# Squares built from the electrons' equations of motion: the out-of-plane π electrons of cis-hex-3-ene-1,5-diyne

cis-hex-3-ene-1,5-diyne (C₆H₄, SMILES C#C/C=C\C#C, with its heavy atoms numbered from the left). Bond lengths in Å: C1–C2, C5–C6 1.20; C3–C4 1.34. We keep 6 electrons in 6 atom-centred combinations of RHF/6-31G orbitals, and freeze the other 34. They are 1 = p(C1), 2 = p(C2), 3 = p(C3), 4 = p(C4), 5 = p(C5), 6 = p(C6). Only the Coulomb integrals (pp|qq) are kept, and the mean field of the others is included in h. Off-diagonal elements of h that are smaller than 20 millihartree are dropped.

H = Σ h_pq E_pq + ½ Σ (pq|rs) (E_pq E_rs − δ_qr E_ps), where E_pq = a†_p↑ a_q↑ + a†_p↓ a_q↓. It is defined by these rounded integrals, in units of 5 millihartree, with h_pq = h_qp and (pq|rs) = (qp|rs) = (rs|pq). Any others are zero.
h11 = −261, h22 = −313, h33 = −318, h44 = −318, h55 = −313, h66 = −261, h12 = −37, h13 = 6, h23 = −29, h34 = −30, h45 = −29, h46 = 6, h56 = −37
(11|11) = 125, (11|22) = 71, (11|33) = 38, (11|44) = 29, (11|55) = 28, (11|66) = 24, (22|22) = 131, (22|33) = 65, (22|44) = 41, (22|55) = 35, (22|66) = 28, (33|33) = 127, (33|44) = 67, (33|55) = 41, (33|66) = 29, (44|44) = 127, (44|55) = 65, (44|66) = 38, (55|55) = 131, (55|66) = 71, (66|66) = 125

Proved bounds are rounded outwards, and the gaps between them come from the printed numbers. Means, estimates and other approximate numbers below are rounded one at a time, so a list of them can miss its exact total in the last digit, and one that shows as zero may just be small. The bounds and gains that are used to compare choices come from unrounded coefficients, so a proof with rounded ones can differ from them. Choices that are combined are tuned again together, so their gains do not simply add.

The aim is to bound the lowest energy E of 6 electrons from below, with one pair of squares for each spin orbital. Write a1 = a_1↑, s1↓ = 2 a†_1↓ a_1↓ − 1, z1 = E_11 − 1, T12 = E_12 + E_21 and |A|² = A†A. In these terms,
H = −1114 − 8.5 z1 − 7.5 z2 − 14.5 z3 − 14.5 z4 − 7.5 z5 − 8.5 z6 − 37 T12 + 6 T13 − 29 T23 − 30 T34 − 29 T45 + 6 T46 − 37 T56 + 62.5 z1² + 65.5 z2² + 63.5 z3² + 63.5 z4² + 65.5 z5² + 62.5 z6² + 71 z1 z2 + 38 z1 z3 + 29 z1 z4 + 28 z1 z5 + 24 z1 z6 + 65 z2 z3 + 41 z2 z4 + 35 z2 z5 + 28 z2 z6 + 67 z3 z4 + 41 z3 z5 + 29 z3 z6 + 65 z4 z5 + 38 z4 z6 + 71 z5 z6

## A trial state

For an upper bound use a Gutzwiller state ψ. Start from the determinant with these molecular orbitals, given as unnormalized combinations of orbitals 1 to 6:
two electrons in each of (−3, 3, 20, 20, 3, −3), (20, 15, 3, −2, 0, 1) and (1, 0, −2, 3, 15, 20)
Expand it in occupations of the original orbitals, and multiply each term by g_p for every doubly occupied p, with g = (0.5, 0.95, 0.65, 0.65, 0.95, 0.5).
Summing exactly over its determinants gives, after rounding,
⟨z⟩ ≈ (−0.01, 0.02, −0.01, −0.01, 0.02, −0.01), with the variances (0.32, 0.35, 0.32, 0.32, 0.35, 0.32)
⟨T12⟩ ≈ 1.79, ⟨T13⟩ ≈ −0.03, ⟨T23⟩ ≈ 0.56, ⟨T34⟩ ≈ 1.69, ⟨T45⟩ ≈ 0.56, ⟨T46⟩ ≈ −0.03, ⟨T56⟩ ≈ 1.79
and E ≤ −1268.96.

## The squares

The commutator [a_p, H] is a sum of hops h_pq a_q, plus a_p times the potential of the other electrons. Take an operator of that form, with adjustable coefficients:
B_p = (φ_p + Δ_p s_p↓) a_p + Σ f_pq a_q, with φ_p = v_p + Σ Λ_pq z_q, and both sums over q ≠ p.
If B_p were exactly [a_p, H − μN], and removing an electron from p and adding one to it each cost a sharp energy w, measured from the chemical potential μ, then w a_p + B_p and w a_p† − B_p† would both annihilate the ground state. Scaling w and B_p together only changes the weight of their squares, so our w needn't be that energy. So let G_p be (|w a_p + B_p|² + |w a_p† − B_p†|²)/4w, plus the same with the spins exchanged. Its terms with six fermion operators cancel, and expanding gives
G_p = w/2 + ½ Σ f_pq (1 − Λ_pq/2w) T_pq + Δ_p (2 z_p² − 1) + (1 + Δ_p/w) φ_p z_p + (Σ f_pq² + Δ_p² + φ_p²)/2w ≥ 0.
We allow an f_pq only where h_pq isn't zero. Then f_pq + f_qp ≈ 2 h_pq would pay for a whole hop, though it is usually best to pay for only part. Each Δ_p takes 2 Δ_p z_p² out of the repulsion, and the constant is least when w² ≈ Σ f_pq² + Δ_p² + v_p². Whatever hopping is left over can still be bounded by filling levels, and whatever repulsion is left over can be dropped, so long as it stays positive.

## Using only each orbital's own repulsion

Begin with every Λ = 0. For charges that add up to zero, the repulsion is at least about 21.86 Σ z², so equal Δ could be at most about 10.9. Tuning all the coefficients numerically, and keeping the best of five attempts after rounding, gives
w1 = 23.5, B1 = (0.5 + 13.3 s1↓) a1 − 19.4 a2 + 0.3 a3
w2 = 54.1, B2 = (−1.1 + 10.7 s2↓) a2 − 44.6 a1 − 28.6 a3
w3 = 26.1, B3 = (0.1 + 10 s3↓) a3 + 0.4 a1 − 13.8 a2 − 19.8 a4
w4 = 26.1, B4 = (0.1 + 10 s4↓) a4 − 19.8 a3 − 13.8 a5 + 0.4 a6
w5 = 54.1, B5 = (−1.1 + 10.7 s5↓) a5 − 28.6 a4 − 44.6 a6
w6 = 23.5, B6 = (0.5 + 13.3 s6↓) a6 + 0.3 a4 − 19.4 a5

Expanded and rounded, without the terms that round to zero, these give
G1 ≈ 10.2 + 0.8 z1 − 9.7 T12 + 0.2 T13 + 26.6 z1²
G2 ≈ 43.4 − 1.3 z2 − 22.3 T12 − 14.3 T23 + 21.4 z2²
G3 ≈ 16.1 + 0.1 z3 + 0.2 T13 − 6.9 T23 − 9.9 T34 + 20 z3²
G4 ≈ 16.1 + 0.1 z4 − 9.9 T34 − 6.9 T45 + 0.2 T46 + 20 z4²
G5 ≈ 43.4 − 1.3 z5 − 14.3 T45 − 22.3 T56 + 21.4 z5²
G6 ≈ 10.2 + 0.8 z6 + 0.2 T46 − 9.7 T56 + 26.6 z6²

What the unrounded G leave is
H − Σ G ≈ −1253.4 − 9.3 z1 − 6.2 z2 − 14.6 z3 − 14.6 z4 − 6.2 z5 − 9.3 z6 − 5 T12 + 5.7 T13 − 7.8 T23 − 10.2 T34 − 7.8 T45 + 5.7 T46 − 5 T56 + 35.9 z1² + 44.1 z2² + 43.5 z3² + 43.5 z4² + 44.1 z5² + 35.9 z6² + 71 z1 z2 + 38 z1 z3 + 29 z1 z4 + 28 z1 z5 + 24 z1 z6 + 65 z2 z3 + 41 z2 z4 + 35 z2 z5 + 28 z2 z6 + 67 z3 z4 + 41 z3 z5 + 29 z3 z6 + 65 z4 z5 + 38 z4 z6 + 71 z5 z6
Exact elimination shows that its quadratic part W(z), before rounding, is nonnegative for charges that add up to zero, so we can drop the square W(z − m), with the tuned centre m = (−0.01, 0.01, 0, 0, 0.01, −0.01), which has the same sum as z. With the unrounded coefficients, that leaves a constant of at least −1194.57 and a matrix of terms in the E_pq whose eigenvalues, rounded down, are −28.06, −12.88, −12.87, −12.86, 1.27 and 6.48. Filling the lowest gives E ≥ −1194.57 − 2·28.06 − 2·12.88 − 2·12.87 = −1302.19.

The lower bound is at most 33.23 below the upper bound. Evaluating each nonnegative part in ψ shows where that slack lies.

| part | slack |
| --- | --- |
| G1 | 1.44 |
| G2 | 2.83 |
| G3 | 2.00 |
| G4 | 2.00 |
| G5 | 2.83 |
| G6 | 1.44 |
| the dropped square W(z − m) | 15.89 |
| the one-electron part, above its minimum | 4.79 |
| rounding of the total and of the rows above | 0.01 |

## Adding the other orbitals' charges

The Δ are limited by the patterns of charges on which W nearly vanishes, and it is smallest on about (−0.7, 1.0, −0.9, 0.9, −1.0, 0.7). These squares make each charge fluctuate, but say nothing about how different charges are correlated, so the bound acts as if they fluctuated together in the cheapest way. A term Λ_pq lets G_p limit the covariance of z_p and z_q, so it should help most where the covariance that the bound assumes is furthest from that in ψ. The table has the ten pairs with the largest (pp|qq) + |h_pq|, and we try no others. The last column is the gain from allowing that pair's two Λ (computed, allowing several squares for each orbital, and not proved).

| pair | covariance that the bound assumes | in ψ | gain |
| --- | --- | --- | --- |
| 1–2 | −0.29 | −0.30 | 2.28 |
| 1–3 | 0.26 | 0.00 | 4.17 |
| 2–3 | −0.35 | −0.03 | 4.18 |
| 2–4 | 0.35 | −0.01 | 3.49 |
| 2–5 | −0.40 | 0.00 | 2.25 |
| 3–4 | −0.31 | −0.25 | 2.51 |
| 3–5 | 0.35 | −0.01 | 3.49 |
| 4–5 | −0.35 | −0.03 | 4.18 |
| 4–6 | 0.26 | 0.00 | 4.17 |
| 5–6 | −0.29 | −0.30 | 2.28 |

A pair can help with others though not alone, so we start from all those in the table, and leave out each in turn, smallest gain first, if 90% of their combined gain remains. With several squares still allowed, all the pairs in the table would together gain about 12.56, and 1–3, 2–3, 3–4, 3–5, 4–5 and 5–6 alone give 11.45 of that. Tuning again as before, with just one G for each orbital, gives
w1 = 20.2, B1 = (0.4 + 11.7 s1↓ − 2.1 z3) a1 − 16.4 a2 + a3
w2 = 59.1, B2 = (−0.5 + 14.7 s2↓ + 1.3 z3) a2 − 48.1 a1 − 30.8 a3
w3 = 43.8, B3 = (−0.6 + 23.6 s3↓ + 4 z1 + 15.7 z2 + 17.9 z4 + 5 z5) a3 + 1.9 a1 − 19 a2 − 25.6 a4
w4 = 40, B4 = (−0.3 + 18.6 s4↓ + 2.6 z3 + 6 z5) a4 − 28.4 a3 − 18.9 a5 + 1.7 a6
w5 = 65.9, B5 = (−0.4 + 20.5 s5↓ − 1.1 z3 + 9.3 z4 + 8.2 z6) a5 − 31.3 a4 − 50.3 a6
w6 = 33.4, B6 = (0.6 + 22 s6↓ + 13.5 z5) a6 + 1.4 a4 − 21.7 a5

Expanded and rounded, without the terms that round to zero, these give
G1 ≈ 8.5 + 0.6 z1 − 8.2 T12 + 0.5 T13 + 23.4 z1² + 0.1 z3² − 3.3 z1 z3
G2 ≈ 44.3 − 0.6 z2 − 24.1 T12 − 15.2 T23 + 29.4 z2² + 1.6 z2 z3
G3 ≈ 16.3 − 0.1 z1 − 0.2 z2 − 0.9 z3 − 0.2 z4 − 0.1 z5 + 0.9 T13 − 7.8 T23 − 10.2 T34 + 0.2 z1² + 2.8 z2² + 47.2 z3² + 3.7 z4² + 0.3 z5² + 1.4 z1 z2 + 6.2 z1 z3 + 1.6 z1 z4 + 0.5 z1 z5 + 24.2 z2 z3 + 6.4 z2 z4 + 1.8 z2 z5 + 27.5 z3 z4 + 7.7 z3 z5 + 2 z4 z5
G4 ≈ 20.3 − 0.4 z4 − 13.7 T34 − 8.7 T45 + 0.9 T46 + 0.1 z3² + 37.2 z4² + 0.5 z5² + 3.8 z3 z4 + 0.4 z3 z5 + 8.8 z4 z5
G5 ≈ 42.3 − 0.1 z4 − 0.5 z5 − 14.5 T45 − 23.6 T56 + 0.7 z4² + 41 z5² + 0.5 z6² − 0.2 z3 z4 − 1.4 z3 z5 − 0.1 z3 z6 + 12.2 z4 z5 + 1.2 z4 z6 + 10.8 z5 z6
G6 ≈ 9 + 0.2 z5 + z6 + 0.7 T46 − 8.7 T56 + 2.7 z5² + 44 z6² + 22.4 z5 z6

What the unrounded G leave is
H − Σ G ≈ −1254.7 − 9.1 z1 − 6.7 z2 − 13.5 z3 − 13.8 z4 − 7.1 z5 − 9.4 z6 − 4.8 T12 + 4.6 T13 − 6 T23 − 6.1 T34 − 5.7 T45 + 4.5 T46 − 4.8 T56 + 38.9 z1² + 33.3 z2² + 16.1 z3² + 22 z4² + 21 z5² + 18 z6² + 69.6 z1 z2 + 35.2 z1 z3 + 27.4 z1 z4 + 27.5 z1 z5 + 24 z1 z6 + 39.2 z2 z3 + 34.6 z2 z4 + 33.2 z2 z5 + 28 z2 z6 + 35.8 z3 z4 + 34.4 z3 z5 + 29.1 z3 z6 + 42 z4 z5 + 36.8 z4 z6 + 37.9 z5 z6
Exact elimination shows that its quadratic part W(z), before rounding, is nonnegative for charges that add up to zero, so we can drop the square W(z − m), with the tuned centre m = (−0.03, 0.03, −0.01, −0.01, 0.02, 0), which has the same sum as z. With the unrounded coefficients, that leaves a constant of at least −1195.48 and a matrix of terms in the E_pq whose eigenvalues, rounded down, are −22.36, −13.04, −12.95, −12.94, −0.34 and 2.41. Filling the lowest gives E ≥ −1195.48 − 2·22.36 − 2·13.04 − 2·12.95 = −1292.18.

The lower bound is at most 23.22 below the upper bound. Evaluating each nonnegative part in ψ shows where that slack lies.

| part | slack |
| --- | --- |
| G1 | 1.38 |
| G2 | 2.84 |
| G3 | 3.81 |
| G4 | 3.14 |
| G5 | 2.96 |
| G6 | 2.04 |
| the dropped square W(z − m) | 3.45 |
| the one-electron part, above its minimum | 3.60 |

## Result

So −1292.18 ≤ E ≤ −1268.96 is proved for this Hamiltonian. The window is 23.22 wide (about 116 millihartree). Diagonalizing in floating point gives E ≈ −1270.78, which isn't part of the proof.

# The same method for the out-of-plane π electrons of cis-hex-3-ene-1,5-diyne with its C5–C6 bond stretched to 1.60 Å

cis-hex-3-ene-1,5-diyne (C₆H₄, SMILES C#C/C=C\C#C, with its heavy atoms numbered from the left), with its C5–C6 bond stretched from 1.20 to 1.60 Å. Bond lengths in Å: C1–C2 1.20; C3–C4 1.34. We keep 6 electrons in 6 atom-centred combinations of RHF/6-31G orbitals, and freeze the other 34. They are 1 = p(C1), 2 = p(C2), 3 = p(C3), 4 = p(C4), 5 = p(C5), 6 = p(C6). Only the Coulomb integrals (pp|qq) are kept, and the mean field of the others is included in h. Off-diagonal elements of h that are smaller than 20 millihartree are dropped.

H = Σ h_pq E_pq + ½ Σ (pq|rs) (E_pq E_rs − δ_qr E_ps), where E_pq = a†_p↑ a_q↑ + a†_p↓ a_q↓. It is defined by these rounded integrals, in units of 5 millihartree, with h_pq = h_qp and (pq|rs) = (qp|rs) = (rs|pq). Any others are zero.
h11 = −260, h22 = −312, h33 = −318, h44 = −319, h55 = −307, h66 = −240, h12 = −37, h13 = 6, h23 = −29, h34 = −30, h45 = −28, h46 = 4, h56 = −20
(11|11) = 125, (11|22) = 71, (11|33) = 38, (11|44) = 29, (11|55) = 28, (11|66) = 23, (22|22) = 131, (22|33) = 65, (22|44) = 41, (22|55) = 35, (22|66) = 26, (33|33) = 126, (33|44) = 67, (33|55) = 41, (33|66) = 26, (44|44) = 127, (44|55) = 64, (44|66) = 34, (55|55) = 123, (55|66) = 59, (66|66) = 118

The aim is to bound the lowest energy E of 6 electrons from below, with one pair of squares for each spin orbital. Write a1 = a_1↑, s1↓ = 2 a†_1↓ a_1↓ − 1, z1 = E_11 − 1, T12 = E_12 + E_21 and |A|² = A†A. In these terms,
H = −1109 − 8.5 z1 − 8.5 z2 − 18 z3 − 20.5 z4 − 18.5 z5 − 13 z6 − 37 T12 + 6 T13 − 29 T23 − 30 T34 − 28 T45 + 4 T46 − 20 T56 + 62.5 z1² + 65.5 z2² + 63 z3² + 63.5 z4² + 61.5 z5² + 59 z6² + 71 z1 z2 + 38 z1 z3 + 29 z1 z4 + 28 z1 z5 + 23 z1 z6 + 65 z2 z3 + 41 z2 z4 + 35 z2 z5 + 26 z2 z6 + 67 z3 z4 + 41 z3 z5 + 26 z3 z6 + 64 z4 z5 + 34 z4 z6 + 59 z5 z6

## A trial state

For an upper bound use a Gutzwiller state ψ. Start from the determinant with these molecular orbitals, given as unnormalized combinations of orbitals 1 to 6:
two electrons in each of (−8, 8, 50, 48, 10, −13), (50, 38, 8, −5, −2, 3) and (1, −2, −3, 11, 33, 50)
Expand it in occupations of the original orbitals, and multiply each term by g_p for every doubly occupied p, with g = (0.5, 0.9, 0.6, 0.7, 0.85, 0.3).
Summing exactly over its determinants gives, after rounding,
⟨z⟩ ≈ (0.00, 0.01, −0.03, 0.01, 0.03, −0.02), with the variances (0.31, 0.34, 0.32, 0.34, 0.27, 0.21)
⟨T12⟩ ≈ 1.76, ⟨T13⟩ ≈ −0.03, ⟨T23⟩ ≈ 0.59, ⟨T34⟩ ≈ 1.63, ⟨T45⟩ ≈ 0.74, ⟨T46⟩ ≈ −0.03, ⟨T56⟩ ≈ 1.50
and E ≤ −1234.51.

## Using only each orbital's own repulsion

Begin with every Λ = 0. For charges that add up to zero, the repulsion is at least about 21.9 Σ z², so equal Δ could be at most about 11.0. Tuning all the coefficients numerically, and keeping the best of five attempts after rounding, gives
w1 = 10.3, B1 = (0.6 + 6.3 s1↓) a1 − 8.2 a2 + 0.2 a3
w2 = 64.1, B2 = (−0.5 + 15.8 s2↓) a2 − 50.9 a1 − 35.7 a3
w3 = 8.3, B3 = (−0.2 + 3.6 s3↓) a3 + 0.2 a1 − 4.6 a2 − 5.9 a4
w4 = 49.1, B4 = (−0.4 + 16 s4↓) a4 − 34.8 a3 − 30.6 a5 + 0.9 a6
w5 = 19.5, B5 = (−1.6 + 5.8 s5↓) a5 − 12.1 a4 − 14 a6
w6 = 31.9, B6 = (2.7 + 22.1 s6↓) a6 + 0.6 a4 − 22.9 a5

Expanded and rounded, without the terms that round to zero, these give
G1 ≈ 4.1 + z1 − 4.1 T12 + 0.1 T13 + 12.6 z1²
G2 ≈ 48.3 − 0.6 z2 − 25.5 T12 − 17.9 T23 + 31.6 z2²
G3 ≈ 4.7 − 0.3 z3 + 0.1 T13 − 2.3 T23 − 3 T34 + 7.2 z3²
G4 ≈ 33 − 0.5 z4 − 17.4 T34 − 15.3 T45 + 0.5 T46 + 32 z4²
G5 ≈ 13.7 − 2.1 z5 − 6.1 T45 − 7 T56 + 11.6 z5²
G6 ≈ 9.8 + 4.6 z6 + 0.3 T46 − 11.5 T56 + 44.2 z6²

What the unrounded G leave is
H − Σ G ≈ −1222.7 − 9.5 z1 − 7.9 z2 − 17.7 z3 − 20 z4 − 16.4 z5 − 17.6 z6 − 7.5 T12 + 5.8 T13 − 8.9 T23 − 9.7 T34 − 6.7 T45 + 3.3 T46 − 1.6 T56 + 49.9 z1² + 33.9 z2² + 55.8 z3² + 31.5 z4² + 49.9 z5² + 14.8 z6² + 71 z1 z2 + 38 z1 z3 + 29 z1 z4 + 28 z1 z5 + 23 z1 z6 + 65 z2 z3 + 41 z2 z4 + 35 z2 z5 + 26 z2 z6 + 67 z3 z4 + 41 z3 z5 + 26 z3 z6 + 64 z4 z5 + 34 z4 z6 + 59 z5 z6
Exact elimination shows that its quadratic part W(z), before rounding, is nonnegative for charges that add up to zero, so we can drop the square W(z − m), with the tuned centre m = (−0.04, 0.01, 0.01, 0.01, 0.04, −0.03), which has the same sum as z. With the unrounded coefficients, that leaves a constant of at least −1138.84 and a matrix of terms in the E_pq whose eigenvalues, rounded down, are −30.22, −17.97, −16.96, −16.75, −6.7 and 4.66. Filling the lowest gives E ≥ −1138.84 − 2·30.22 − 2·17.97 − 2·16.96 = −1269.14.

The lower bound is at most 34.63 below the upper bound.

| part | slack |
| --- | --- |
| G1 | 0.79 |
| G2 | 3.71 |
| G3 | 0.86 |
| G4 | 4.08 |
| G5 | 1.79 |
| G6 | 1.88 |
| the dropped square W(z − m) | 16.59 |
| the one-electron part, above its minimum | 4.92 |
| rounding of the total and of the rows above | 0.01 |

## Adding the other orbitals' charges

The Δ are limited by the patterns of charges on which W nearly vanishes, and it is smallest on about (−0.1, −0.2, −0.2, 0.4, −0.9, 1.0). The table has the ten pairs with the largest (pp|qq) + |h_pq|, and we try no others. The last column is the gain from allowing that pair's two Λ (computed, allowing several squares for each orbital, and not proved).

| pair | covariance that the bound assumes | in ψ | gain |
| --- | --- | --- | --- |
| 1–2 | −0.27 | −0.28 | 2.06 |
| 1–3 | 0.24 | 0.00 | 3.77 |
| 2–3 | −0.33 | −0.04 | 3.37 |
| 2–4 | 0.35 | −0.02 | 2.92 |
| 2–5 | −0.35 | 0.00 | 1.89 |
| 3–4 | −0.31 | −0.23 | 2.71 |
| 3–5 | 0.31 | −0.03 | 3.15 |
| 4–5 | −0.34 | −0.06 | 3.27 |
| 4–6 | 0.22 | −0.01 | 3.36 |
| 5–6 | −0.23 | −0.17 | 1.64 |

A pair can help with others though not alone, so we start from all those in the table, and leave out each in turn, smallest gain first, if 90% of their combined gain remains. With several squares still allowed, all the pairs in the table would together gain about 11.36, and 1–3, 2–4, 3–4, 3–5, 4–5 and 4–6 alone give 10.26 of that. Tuning again as before, with just one G for each orbital, gives
w1 = 22.7, B1 = (1.3 + 13.4 s1↓ − 4.2 z3) a1 − 18.3 a2 + 0.8 a3
w2 = 54.4, B2 = (0.1 + 14 s2↓ − 2.6 z4) a2 − 43.8 a1 − 29.1 a3
w3 = 31.4, B3 = (−1.7 + 16.9 s3↓ − 10.3 z1 + 11.7 z4 + 6.9 z5) a3 + 1.2 a1 − 16.8 a2 − 17.8 a4
w4 = 61.1, B4 = (−2.3 + 29.4 s4↓ + 5.9 z2 + 14.9 z3 + 32.2 z5 + 19.7 z6) a4 − 37.3 a3 − 28.5 a5 + 2.6 a6
w5 = 40.6, B5 = (−2.8 + 16 s5↓ − 3.2 z3 + 1.1 z4) a5 − 25.5 a4 − 26.8 a6
w6 = 16.4, B6 = (1.4 + 12.2 s6↓ − 3.3 z4) a6 + 0.9 a4 − 10.8 a5

Expanded and rounded, without the terms that round to zero, these give
G1 ≈ 9.3 + 2.1 z1 − 0.2 z3 − 9.2 T12 + 0.4 T13 + 26.8 z1² + 0.4 z3² − 6.7 z1 z3
G2 ≈ 40.4 + 0.1 z2 − 21.9 T12 − 14.6 T23 + 28 z2² + 0.1 z4² − 3.3 z2 z4
G3 ≈ 13 + 0.6 z1 − 2.6 z3 − 0.6 z4 − 0.4 z5 + 0.7 T13 − 8.4 T23 − 7.2 T34 + 1.7 z1² + 33.8 z3² + 2.2 z4² + 0.8 z5² − 15.8 z1 z3 − 3.8 z1 z4 − 2.3 z1 z5 + 18 z3 z4 + 10.6 z3 z5 + 2.6 z4 z5
G4 ≈ 26.4 − 0.2 z2 − 0.6 z3 − 3.4 z4 − 1.2 z5 − 0.7 z6 − 16.4 T34 − 10.5 T45 + 1.1 T46 + 0.3 z2² + 1.8 z3² + 58.8 z4² + 8.5 z5² + 3.2 z6² + 1.4 z2 z3 + 8.7 z2 z4 + 3.1 z2 z5 + 1.9 z2 z6 + 22.1 z3 z4 + 7.9 z3 z5 + 4.8 z3 z6 + 47.7 z4 z5 + 29.2 z4 z6 + 10.4 z5 z6
G5 ≈ 24.4 + 0.2 z3 − 0.1 z4 − 3.9 z5 − 12.6 T45 − 13.4 T56 + 0.1 z3² + 32 z5² − 0.1 z3 z4 − 4.5 z3 z5 + 1.5 z4 z5
G6 ≈ 4.2 − 0.3 z4 + 2.4 z6 + 0.5 T46 − 5.4 T56 + 0.3 z4² + 24.4 z6² − 5.8 z4 z6

What the unrounded G leave is
H − Σ G ≈ −1226.6 − 11.1 z1 − 8.4 z2 − 14.8 z3 − 16.1 z4 − 13 z5 − 14.7 z6 − 6 T12 + 4.9 T13 − 6.1 T23 − 6.4 T34 − 4.9 T45 + 2.4 T46 − 1.2 T56 + 34 z1² + 37.2 z2² + 26.9 z3² + 2.1 z4² + 20.3 z5² + 31.4 z6² + 71 z1 z2 + 60.5 z1 z3 + 32.8 z1 z4 + 30.3 z1 z5 + 23 z1 z6 + 63.6 z2 z3 + 35.5 z2 z4 + 31.9 z2 z5 + 24.1 z2 z6 + 27 z3 z4 + 27 z3 z5 + 21.2 z3 z6 + 12.2 z4 z5 + 10.6 z4 z6 + 48.6 z5 z6
Exact elimination shows that its quadratic part W(z), before rounding, is nonnegative for charges that add up to zero, so we can drop the square W(z − m), with the tuned centre m = (0.31, −0.29, −0.02, 0, 0.04, −0.04), which has the same sum as z. With the unrounded coefficients, that leaves a constant of at least −1144.87 and a matrix of terms in the E_pq whose eigenvalues, rounded down, are −25.11, −16.34, −16.27, −16.15, −8.41 and 0.46. Filling the lowest gives E ≥ −1144.87 − 2·25.11 − 2·16.34 − 2·16.27 = −1260.31.

The lower bound is at most 25.80 below the upper bound.

| part | slack |
| --- | --- |
| G1 | 1.76 |
| G2 | 2.84 |
| G3 | 4.08 |
| G4 | 4.68 |
| G5 | 3.69 |
| G6 | 1.30 |
| the dropped square W(z − m) | 3.82 |
| the one-electron part, above its minimum | 3.63 |

## Result

So −1260.31 ≤ E ≤ −1234.51 is proved for this Hamiltonian. The window is 25.80 wide (about 129 millihartree). Diagonalizing in floating point gives E ≈ −1237.06, which isn't part of the proof.

# The same method for H₆⁻ on a triangular lattice with spacing 1.70 Å

H₆⁻, on the sites (0,3), (1,1), (1,2), (2,0), (2,1), (3,0) of a triangular lattice (axes at 60°) with spacing 1.70 Å. We keep all 7 electrons, in 6 atom-centred combinations of ROHF/6-31G orbitals of the doublet. They are 1 = s(H1), 2 = s(H2), 3 = s(H3), 4 = s(H4), 5 = s(H5), 6 = s(H6). Only the Coulomb integrals (pp|qq) are kept, and the mean field of the others is included in h. Off-diagonal elements of h that are smaller than 20 millihartree are dropped.

H = Σ h_pq E_pq + ½ Σ (pq|rs) (E_pq E_rs − δ_qr E_ps), where E_pq = a†_p↑ a_q↑ + a†_p↓ a_q↓. It is defined by these rounded integrals, in units of 10 millihartree, with h_pq = h_qp and (pq|rs) = (qp|rs) = (rs|pq). Any others are zero.
h11 = −135, h22 = −174, h33 = −173, h44 = −166, h55 = −184, h66 = −153, h13 = −10, h15 = 3, h23 = −9, h24 = −10, h25 = −8, h26 = 3, h34 = 3, h35 = −10, h45 = −5, h46 = −9, h56 = −9
(11|11) = 60, (11|22) = 18, (11|33) = 30, (11|44) = 12, (11|55) = 16, (11|66) = 10, (22|22) = 66, (22|33) = 30, (22|44) = 29, (22|55) = 29, (22|66) = 18, (33|33) = 69, (33|44) = 18, (33|55) = 30, (33|66) = 15, (44|44) = 64, (44|55) = 28, (44|66) = 29, (55|55) = 68, (55|66) = 30, (66|66) = 63

The aim is to bound the lowest energy E of 7 electrons from below, with one pair of squares for each spin orbital. Write a1 = a_1↑, s1↓ = 2 a†_1↓ a_1↓ − 1, z1 = E_11 − 1, T12 = E_12 + E_21 and |A|² = A†A. In these terms,
H = −643 − 19 z1 − 17 z2 − 15.5 z3 − 18 z4 − 17 z5 − 19.5 z6 − 10 T13 + 3 T15 − 9 T23 − 10 T24 − 8 T25 + 3 T26 + 3 T34 − 10 T35 − 5 T45 − 9 T46 − 9 T56 + 30 z1² + 33 z2² + 34.5 z3² + 32 z4² + 34 z5² + 31.5 z6² + 18 z1 z2 + 30 z1 z3 + 12 z1 z4 + 16 z1 z5 + 10 z1 z6 + 30 z2 z3 + 29 z2 z4 + 29 z2 z5 + 18 z2 z6 + 18 z3 z4 + 30 z3 z5 + 15 z3 z6 + 28 z4 z5 + 29 z4 z6 + 30 z5 z6

## A trial state

For an upper bound use a Gutzwiller state ψ. Start from the determinant with these molecular orbitals, given as unnormalized combinations of orbitals 1 to 6:
two electrons in each of (0, 50, 21, 24, 24, −7), (1, −11, −1, 18, 19, 50) and (50, −6, 24, −11, 2, 3)
one up electron in (24, 5, −21, 50, −41, −2)
Expand it in occupations of the original orbitals, and multiply each term by g_p for every doubly occupied p, with g = (0.35, 0.5, 0.7, 0.5, 0.6, 0.45).
Summing exactly over its determinants gives, after rounding,
⟨z⟩ ≈ (0.24, 0.26, 0.04, 0.09, 0.02, 0.35), with the variances (0.25, 0.31, 0.32, 0.24, 0.31, 0.29)
⟨T13⟩ ≈ 1.37, ⟨T15⟩ ≈ −0.36, ⟨T23⟩ ≈ 0.68, ⟨T24⟩ ≈ 0.88, ⟨T25⟩ ≈ 0.66, ⟨T26⟩ ≈ −1.03, ⟨T34⟩ ≈ −0.28, ⟨T35⟩ ≈ 0.74, ⟨T45⟩ ≈ 0.31, ⟨T46⟩ ≈ 0.75, ⟨T56⟩ ≈ 1.02
and E ≤ −676.44.

## Using only each orbital's own repulsion

Begin with every Λ = 0. For charges that add up to zero, the repulsion is at least about 14.5 Σ z², so equal Δ could be at most about 7.3. Tuning all the coefficients numerically, and keeping the best of five attempts after rounding, gives
w1 = 10.6, B1 = (−6.8 + 7.7 s1↓) a1 − 6.4 a3 + 2.3 a5
w2 = 15.3, B2 = (−2.5 + 8 s2↓) a2 − 6.4 a3 − 8.1 a4 − 5.5 a5 + 5.6 a6
w3 = 18.6, B3 = (−1.8 + 7.1 s3↓) a3 − 11.2 a1 − 7.7 a2 + 4.9 a4 − 9.2 a5
w4 = 10.8, B4 = (−2.3 + 6.5 s4↓) a4 − 5.7 a2 + 2.8 a3 − 1.1 a5 − 5.6 a6
w5 = 11.9, B5 = (−0.8 + 6.9 s5↓) a5 + 2.6 a1 − 4.3 a2 − 5.9 a3 − 1.2 a4 − 5.6 a6
w6 = 13.2, B6 = (−5.6 + 7.5 s6↓) a6 + 4.9 a2 − 6.9 a4 − 6.3 a5

Expanded and rounded, without the terms that round to zero, these give
G1 ≈ 4.8 − 11.7 z1 − 3.2 T13 + 1.2 T15 + 15.4 z1²
G2 ≈ 7.4 − 3.8 z2 − 3.2 T23 − 4.1 T24 − 2.8 T25 + 2.8 T26 + 16 z2²
G3 ≈ 11.5 − 2.5 z3 − 5.6 T13 − 3.9 T23 + 2.5 T34 − 4.6 T35 + 14.2 z3²
G4 ≈ 4.5 − 3.7 z4 − 2.9 T24 + 1.4 T34 − 0.6 T45 − 2.8 T46 + 13 z4²
G5 ≈ 5 − 1.3 z5 + 1.3 T15 − 2.2 T25 − 3 T35 − 0.6 T45 − 2.8 T56 + 13.8 z5²
G6 ≈ 6.6 − 8.8 z6 + 2.5 T26 − 3.5 T46 − 3.2 T56 + 15 z6²

What the unrounded G leave is
H − Σ G ≈ −682.8 − 7.3 z1 − 13.2 z2 − 13 z3 − 14.3 z4 − 15.7 z5 − 10.7 z6 − 1.2 T13 + 0.6 T15 − 2 T23 − 3.1 T24 − 3.1 T25 − 2.3 T26 − 0.9 T34 − 2.5 T35 − 3.9 T45 − 2.8 T46 − 3.1 T56 + 14.6 z1² + 17 z2² + 20.3 z3² + 19 z4² + 20.2 z5² + 16.5 z6² + 18 z1 z2 + 30 z1 z3 + 12 z1 z4 + 16 z1 z5 + 10 z1 z6 + 30 z2 z3 + 29 z2 z4 + 29 z2 z5 + 18 z2 z6 + 18 z3 z4 + 30 z3 z5 + 15 z3 z6 + 28 z4 z5 + 29 z4 z6 + 30 z5 z6
Exact elimination shows that its quadratic part W(z), before rounding, is nonnegative for charges that add up to zero, so we can drop the square W(z − m), with the tuned centre m = (0.38, 0.16, 0.04, 0.09, 0.04, 0.29), which has the same sum as z. With the unrounded coefficients, that leaves a constant of at least −754.71 and a matrix of terms in the E_pq whose eigenvalues, rounded down, are −0.59, 10.43, 12.13, 12.18, 12.24 and 14.88. Filling the lowest gives E ≥ −754.71 − 2·0.59 + 2·10.43 + 2·12.13 + 12.18 = −698.59.

The lower bound is at most 22.15 below the upper bound.

| part | slack |
| --- | --- |
| G1 | 1.87 |
| G2 | 2.00 |
| G3 | 1.67 |
| G4 | 2.14 |
| G5 | 2.10 |
| G6 | 1.45 |
| the dropped square W(z − m) | 8.91 |
| the one-electron part, above its minimum | 2.00 |
| rounding of the total and of the rows above | 0.01 |

## Adding the other orbitals' charges

The Δ are limited by the patterns of charges on which W nearly vanishes, and it is smallest on about (−0.5, −0.9, 1.0, 0.8, −0.2, −0.2). The table has the ten pairs with the largest (pp|qq) + |h_pq|, and we try no others. The last column is the gain from allowing that pair's two Λ (computed, allowing several squares for each orbital, and not proved).

| pair | covariance that the bound assumes | in ψ | gain |
| --- | --- | --- | --- |
| 1–3 | −0.18 | −0.16 | 0.55 |
| 2–3 | −0.13 | −0.05 | 0.09 |
| 2–4 | −0.21 | −0.07 | 1.14 |
| 2–5 | −0.06 | −0.06 | 0.01 |
| 2–6 | 0.14 | −0.10 | 0.47 |
| 3–4 | 0.10 | −0.02 | 0.13 |
| 3–5 | −0.17 | −0.07 | 0.16 |
| 4–5 | 0.08 | −0.05 | 0.12 |
| 4–6 | −0.14 | −0.06 | 0.12 |
| 5–6 | −0.19 | −0.10 | 0.97 |

A pair can help with others though not alone, so we start from all those in the table, and leave out each in turn, smallest gain first, if 90% of their combined gain remains. With several squares still allowed, all the pairs in the table would together gain about 4.30, and 1–3, 2–3, 2–6, 3–5 and 5–6 alone give 3.93 of that. Tuning again as before, with just one G for each orbital, gives
w1 = 16.6, B1 = (−10.9 + 12.6 s1↓ + 2.8 z3) a1 − 9.2 a3 + 2.8 a5
w2 = 14.9, B2 = (−1.5 + 8.7 s2↓ + 1.9 z3 − 4.8 z6) a2 − 5.8 a3 − 7.8 a4 − 5.1 a5 + 5.2 a6
w3 = 27.4, B3 = (−8.6 + 14.8 s3↓ + 13 z1 + 5.1 z2 + 6.3 z5) a3 − 12.7 a1 − 10.4 a2 + 5.3 a4 − 11.3 a5
w4 = 12, B4 = (−2.6 + 7.9 s4↓) a4 − 6.3 a2 + 2.3 a3 − 1.3 a5 − 5.9 a6
w5 = 15.4, B5 = (−1.5 + 9.9 s5↓ + 1.9 z3 + 0.6 z6) a5 + 2.6 a1 − 5.3 a2 − 6.7 a3 − 1.7 a4 − 7.1 a6
w6 = 13.7, B6 = (−6.2 + 8.8 s6↓ − 0.6 z2 + 2.3 z5) a6 + 4.2 a2 − 6.7 a4 − 5.9 a5

Expanded and rounded, without the terms that round to zero, these give
G1 ≈ 6.8 − 19.2 z1 − 1.8 z3 − 4.2 T13 + 1.4 T15 + 25.2 z1² + 0.2 z3² + 4.9 z1 z3
G2 ≈ 6.3 − 2.4 z2 − 0.2 z3 + 0.5 z6 − 2.7 T23 − 3.9 T24 − 2.6 T25 + 3 T26 + 17.4 z2² + 0.1 z3² + 0.8 z6² + 3 z2 z3 − 7.6 z2 z6 − 0.6 z3 z6
G3 ≈ 12 − 4.1 z1 − 1.6 z2 − 13.2 z3 − 2 z5 − 4.8 T13 − 4.7 T23 + 2.7 T34 − 5 T35 + 3.1 z1² + 0.5 z2² + 29.6 z3² + 0.7 z5² + 2.4 z1 z2 + 20 z1 z3 + 3 z1 z5 + 7.9 z2 z3 + 1.2 z2 z5 + 9.7 z3 z5
G4 ≈ 4.4 − 4.3 z4 − 3.2 T24 + 1.2 T34 − 0.7 T45 − 3 T46 + 15.8 z4²
G5 ≈ 5.4 − 0.2 z3 − 2.5 z5 − 0.1 z6 + 1.3 T15 − 2.7 T25 − 3.1 T35 − 0.9 T45 − 3.5 T56 + 0.1 z3² + 19.8 z5² + 3.1 z3 z5 + 0.1 z3 z6 + z5 z6
G6 ≈ 5.8 + 0.3 z2 − z5 − 10.2 z6 + 2.1 T26 − 3.4 T46 − 2.7 T56 + 0.2 z5² + 17.6 z6² − 0.1 z2 z5 − z2 z6 + 3.8 z5 z6

What the unrounded G leave is
H − Σ G ≈ −683.8 + 4.3 z1 − 13.3 z2 − 13.7 z4 − 11.5 z5 − 9.7 z6 − 0.9 T13 + 0.3 T15 − 1.6 T23 − 3 T24 − 2.8 T25 − 2.2 T26 − 0.8 T34 − 1.9 T35 − 3.5 T45 − 2.7 T46 − 2.8 T56 + 1.7 z1² + 15.1 z2² + 4.4 z3² + 16.2 z4² + 13.3 z5² + 13.1 z6² + 15.6 z1 z2 + 5.1 z1 z3 + 12 z1 z4 + 13 z1 z5 + 10 z1 z6 + 19.1 z2 z3 + 29 z2 z4 + 27.9 z2 z5 + 26.6 z2 z6 + 18 z3 z4 + 17.2 z3 z5 + 15.5 z3 z6 + 28 z4 z5 + 29 z4 z6 + 25.2 z5 z6
Exact elimination shows that its quadratic part W(z), before rounding, is nonnegative for charges that add up to zero, so we can drop the square W(z − m), with the tuned centre m = (0.17, 0.52, 0.1, 0.22, −0.08, 0.07), which has the same sum as z. With the unrounded coefficients, that leaves a constant of at least −777.51 and a matrix of terms in the E_pq whose eigenvalues, rounded down, are 3.85, 14.14, 15.59, 15.65, 15.67 and 17.54. Filling the lowest gives E ≥ −777.51 + 2·3.85 + 2·14.14 + 2·15.59 + 15.65 = −694.7.

The lower bound is at most 18.26 below the upper bound.

| part | slack |
| --- | --- |
| G1 | 2.97 |
| G2 | 2.61 |
| G3 | 2.71 |
| G4 | 2.33 |
| G5 | 2.79 |
| G6 | 1.85 |
| the dropped square W(z − m) | 1.23 |
| the one-electron part, above its minimum | 1.76 |
| rounding of the total and of the rows above | 0.01 |

## Result

So −694.70 ≤ E ≤ −676.44 is proved for this Hamiltonian. The window is 18.26 wide (about 183 millihartree). Diagonalizing in floating point gives E ≈ −677.76, which isn't part of the proof.